The anatomy of a DQG certificate for trifluoroethylene (C₂HF₃), (4e, 4o)

The model geometry is planar Cs, with these bond lengths in Å: C1–F1 1.33; C1–C2 1.32; C2–F2 1.32; C2–F3 1.32; C1–H 1.08. Angles: F1–C1–C2 122°, F2–C2–C1 127°, F3–C2–C1 122°, H–C1–C2 123°. Dihedral: F1–C1–C2–F2 0°. H is the Coulomb Hamiltonian of 4 electrons in the 4 natural orbitals of a ¹A′ CASSCF/cc-pVDZ solution, with 18 inner orbitals (15 a′, 3 a″) kept full. This finite model is defined by its integrals in double precision, and its lower bounds say nothing about the continuum.

Orbitals (Cs labels; main atomic weights):
1 (a′): σ(C1–C2); C1 2p 34%, C2 2p 28%, C2 2s 21%
2 (a″): π(C1–C2); C1 2p 51%, C2 2p 45%
3 (a″): π*(C1–C2); C2 2p 46%, C1 2p 45%
4 (a′): σ*(C1–C2); C2 2s 34%, C1 2s 27%, C1 2p 20%

The determinant Φ with occupations |2200⟩ lies at −374.5926 hartree. E is H's lowest singlet eigenvalue, in millihartree (mEh) from there, and −E will be called the correlation energy. Which spin and symmetry blocks of the D, Q and G conditions carry the lower bound, and which squares hold its slack?

Energy bounds are rounded outwards (lower ones down, upper ones up). The gaps and percentages that follow come from the printed numbers, except the channels' shares in Φ and Ψ, which are rounded to add up to 100%.

⟨H⟩ is linear in the one- and two-electron density matrices (the moments), so its minimum under conditions that every state obeys is a lower bound, here certified in interval arithmetic. The minimizing moments are called the optimum. With annihilators a, occupations n = a†a and their total N, ⟨B†B⟩ ≥ 0 for any linear combination B of monomials aa (D), a†a† (Q) or a†a (G). For aaa (T1) or a†aa (T2), the three-electron terms cancel in ⟨B†B + BB†⟩ ≥ 0. T2′ is ⟨B†B + CC†⟩ ≥ 0, where C is of type a†aa and B adds single annihilators to it. The moments are spin-invariant, and obey the sum rules ⟨X(N − 4)⟩ = ⟨XS_z⟩ = 0 for X = 1 or a†a. So the 4 electrons form 3 singlet and 3 triplet pairs, as do the 4 holes. The singlet operators are P(p,q) = (a_p↑a_q↓ + a_q↑a_p↓)/√2, P(p,p) = a_p↑a_p↓ and C(p,q) = (a†_p↑a_q↑ + a†_p↓a_q↓)/√2, and the triplets are represented by R(p,q) = a_p↑a_q↑ and M(p,q) = a†_p↑a_q↓. Each condition thus splits into a singlet and a triplet channel, which are matrices with a row for each operator.

Full CI (12 ¹A′ functions) gives a state Ψ with the leading weights |2200⟩ 0.956, |2020⟩ 0.029, |1111⟩ 0.011, |0202⟩ 0.0030, |2002⟩ 0.00053, |0022⟩ 0.00031 and occupations 1.982, 1.930, 0.070, 0.018. Ψ proves E ≤ −58.4803 and is numerically exact, so a lower bound's gap to that is its own slack. DQG gives E ≥ −59.878 in 0.03 s, a gap of 1.3977 mEh, or 2.4% of the correlation energy.

The multipliers found write H − L = Σ w B†B, with L the bound and w ≥ 0 in mEh, up to the sum rules and the spin average. So in Φ the squares add up to −L = 59.878 mEh. These are the largest, with the leading terms of each normalized B (all such details are uncertified).
block | terms of B that annihilate Φ | its other terms | w | ⟨B†B⟩ in Φ | product
G singlet A′ | 0.92 C(1,4) + 0.36 C(2,3) + … | 0.15 C(3,2) + 0.08 C(4,1) | 1257 | 0.030 | 37.7
G triplet A′ | 0.89 M(1,4) + 0.43 M(2,3) + … | −0.11 M(3,2) − 0.07 M(4,1) | 584 | 0.016 | 9.34
G singlet A′ | 0.89 C(2,3) − 0.37 C(1,4) + … | 0.12 C(2,2) − 0.12 C(1,1) + 0.12 C(3,2) + 0.06 C(4,1) | 340 | 0.017 | 5.78
D singlet A′ | 0.92 P(4,4) + 0.38 P(3,3) + … | 0.09 P(2,2) + 0.06 P(1,1) | 293 | 0.012 | 3.52
That is 94% of the sum.

In Ψ they add up to the gap, and the bound would be exact if every B annihilated Ψ. These are the largest there.
block | terms of B that annihilate Φ | its other terms | w | ⟨B†B⟩ in Ψ | product
G singlet A′ | 0.92 C(1,4) + 0.36 C(2,3) + … | 0.15 C(3,2) + 0.08 C(4,1) | 1257 | 0.00023 | 0.289
G singlet A′ | 0.89 C(2,3) − 0.37 C(1,4) + … | 0.12 C(2,2) − 0.12 C(1,1) + 0.12 C(3,2) + 0.06 C(4,1) | 340 | 0.00085 | 0.289
G singlet A″ | 0.84 C(2,4) + 0.54 C(1,3) + … | 0.03 C(4,2) + 0.01 C(3,1) | 557 | 0.00035 | 0.195
G singlet A′ | 0.49 C(3,3) − 0.46 C(4,4) − 0.21 C(2,3) + … | 0.49 C(2,2) − 0.49 C(1,1) + … | 110 | 0.0014 | 0.154
That is 66% of the sum.

Each channel's share of those two sums, over all its squares before rounding, and the bound without it:
channel | rows | in Φ | in Ψ | E ≥ without it | factor on the gap
D singlet | 10 | 7% | 2% | −60.87 | ×1.71
D triplet | 6 | < 1% | 6% | −59.878 | ×1.00
Q singlet | 10 | 4% | 1% | −60.78 | ×1.65
Q triplet | 6 | < 1% | 6% | −59.878 | ×1.00
G singlet | 16 | 73% | 80% | −157.1 | ×70.6
G triplet | 16 | 16% | 5% | −62.09 | ×2.58

Without the G singlet, the optimum violates G, for example on orbitals 1 [σ(C1–C2)], 2 [π(C1–C2)], 3 [π*(C1–C2)] and 4 [σ*(C1–C2)]. Take B₁ = a†₃↑a₂↑, B₂ = a†₃↓a₂↓ and B₃ = a†₁↑a₄↑.
rounded mean of | Ψ | optimum
B₁†B₁ = n₂↑(1−n₃↑) = n₂↑ − n₂↑n₃↑ | 0.964 | 0.955
B₂†B₂ = n₂↓(1−n₃↓) = n₂↓ − n₂↓n₃↓ | 0.964 | 0.955
B₃†B₃ = (1−n₁↑)n₄↑ = n₄↑ − n₁↑n₄↑ | 0.008 | 0.045
B₁†B₂ = a†₂↑a₃↑a†₃↓a₂↓ = −a†₂↑a†₃↓a₃↑a₂↓ | 0.003 | 0.000
B₁†B₃ = a†₂↑a₃↑a†₁↑a₄↑ = −a†₁↑a†₂↑a₄↑a₃↑ | −0.029 | −0.207
B₂†B₃ = a†₂↓a₃↓a†₁↑a₄↑ = −a†₁↑a†₂↓a₄↑a₃↓ | −0.059 | −0.207
For B = B₁ + B₂ + 4B₃, the last column gives ⟨B†B⟩ = 0.955 + 0.955 + 16×0.045 + 2×0.000 − 8×0.207 − 8×0.207 = −0.682, against 1.358 in Ψ.

Without the G triplet, the optimum violates G, for example on orbitals 1 [σ(C1–C2)], 2 [π(C1–C2)], 3 [π*(C1–C2)] and 4 [σ*(C1–C2)]. Take B₁ = a†₄↑a₁↓, B₂ = a†₃↑a₂↓ and B₃ = a†₁↑a₄↓.
rounded mean of | Ψ | optimum
B₁†B₁ = n₁↓(1−n₄↑) = n₁↓ − n₁↓n₄↑ | 0.9863 | 0.9863
B₂†B₂ = n₂↓(1−n₃↑) = n₂↓ − n₂↓n₃↑ | 0.9603 | 0.9604
B₃†B₃ = (1−n₁↑)n₄↓ = n₄↓ − n₁↑n₄↓ | 0.0043 | 0.0068
B₁†B₂ = a†₁↓a₄↑a†₃↑a₂↓ = −a†₁↓a†₃↑a₄↑a₂↓ | 0.0069 | 0.0050
B₁†B₃ = a†₁↓a₄↑a†₁↑a₄↓ = −a†₁↑a†₁↓a₄↓a₄↑ | 0.0568 | 0.0774
B₂†B₃ = a†₂↓a₃↑a†₁↑a₄↓ = −a†₁↑a†₂↓a₄↓a₃↑ | 0.0304 | 0.0424
For B = 2B₁ + B₂ − 21B₃, the last column gives ⟨B†B⟩ = 4×0.9863 + 0.9604 + 441×0.0068 + 4×0.0050 − 84×0.0774 − 42×0.0424 = −0.3580, against 0.7814 in Ψ.

Without the D singlet, the optimum violates D, for example on orbitals 2 [π(C1–C2)], 3 [π*(C1–C2)] and 4 [σ*(C1–C2)]. Take B₁ = a₂↓a₂↑, B₂ = a₃↓a₃↑ and B₃ = a₄↓a₄↑.
rounded mean of | Ψ | optimum
B₁†B₁ = n₂↑n₂↓ | 0.9595 | 0.9589
B₂†B₂ = n₃↑n₃↓ | 0.0296 | 0.0349
B₃†B₃ = n₄↑n₄↓ | 0.0039 | 0.0047
B₁†B₂ = a†₂↑a†₂↓a₃↓a₃↑ | −0.1676 | −0.1759
B₁†B₃ = a†₂↑a†₂↓a₄↓a₄↑ | −0.0229 | −0.0353
B₂†B₃ = a†₃↑a†₃↓a₄↓a₄↑ | 0.0047 | −0.0004
For B = B₁ + 4B₂ + 4B₃, the last column gives ⟨B†B⟩ = 0.9589 + 16×0.0349 + 16×0.0047 − 8×0.1759 − 8×0.0353 − 32×0.0004 = −0.1099, against 0.1219 in Ψ.

Without the Q singlet, the optimum violates Q, for example on orbitals 1 [σ(C1–C2)], 2 [π(C1–C2)] and 3 [π*(C1–C2)]. Take B₁ = a†₃↑a†₃↓, B₂ = a†₂↑a†₂↓ and B₃ = a†₁↑a†₁↓.
rounded mean of | Ψ | optimum
B₁†B₁ = (1−n₃↑)(1−n₃↓) = 1 − n₃↑ − n₃↓ + n₃↑n₃↓ | 0.9599 | 0.9593
B₂†B₂ = (1−n₂↑)(1−n₂↓) = 1 − n₂↑ − n₂↓ + n₂↑n₂↓ | 0.0299 | 0.0335
B₃†B₃ = (1−n₁↑)(1−n₁↓) = 1 − n₁↑ − n₁↓ + n₁↑n₁↓ | 0.0035 | 0.0039
B₁†B₂ = a₃↓a₃↑a†₂↑a†₂↓ = a†₂↑a†₂↓a₃↓a₃↑ | −0.1676 | −0.1756
B₁†B₃ = a₃↓a₃↑a†₁↑a†₁↓ = a†₁↑a†₁↓a₃↓a₃↑ | −0.0143 | −0.0225
B₂†B₃ = a₂↓a₂↑a†₁↑a†₁↓ = a†₁↑a†₁↓a₂↓a₂↑ | 0.0037 | −0.0022
For B = B₁ + 4B₂ + 3B₃, the last column gives ⟨B†B⟩ = 0.9593 + 16×0.0335 + 9×0.0039 − 8×0.1756 − 6×0.0225 − 24×0.0022 = −0.0622, against 0.1320 in Ψ.

Dropping a single symmetry block of G gives these lower bounds, and factors on the gap.
symmetry | rows | singlet | triplet
A′ | 8 | −157.1 (×70.6) | −62.06 (×2.56)
A″ | 8 | −65.32 (×4.89) | −59.878 (×1.00)

Adding three-index channels to DQG, one at a time:
added | rows | E ≥ | gap closed | seconds
T1 doublet | 20 | −58.769 | 79% | 0.04
T1 quartet | 4 | −59.878 | 0% | 0.03
T2′ doublet | 68 | −58.4824 | 99.8% | 0.07
T2′ quartet | 24 | −58.769 | 79% | 0.04
all four | 116 | −58.4821 | 99.9% | 0.08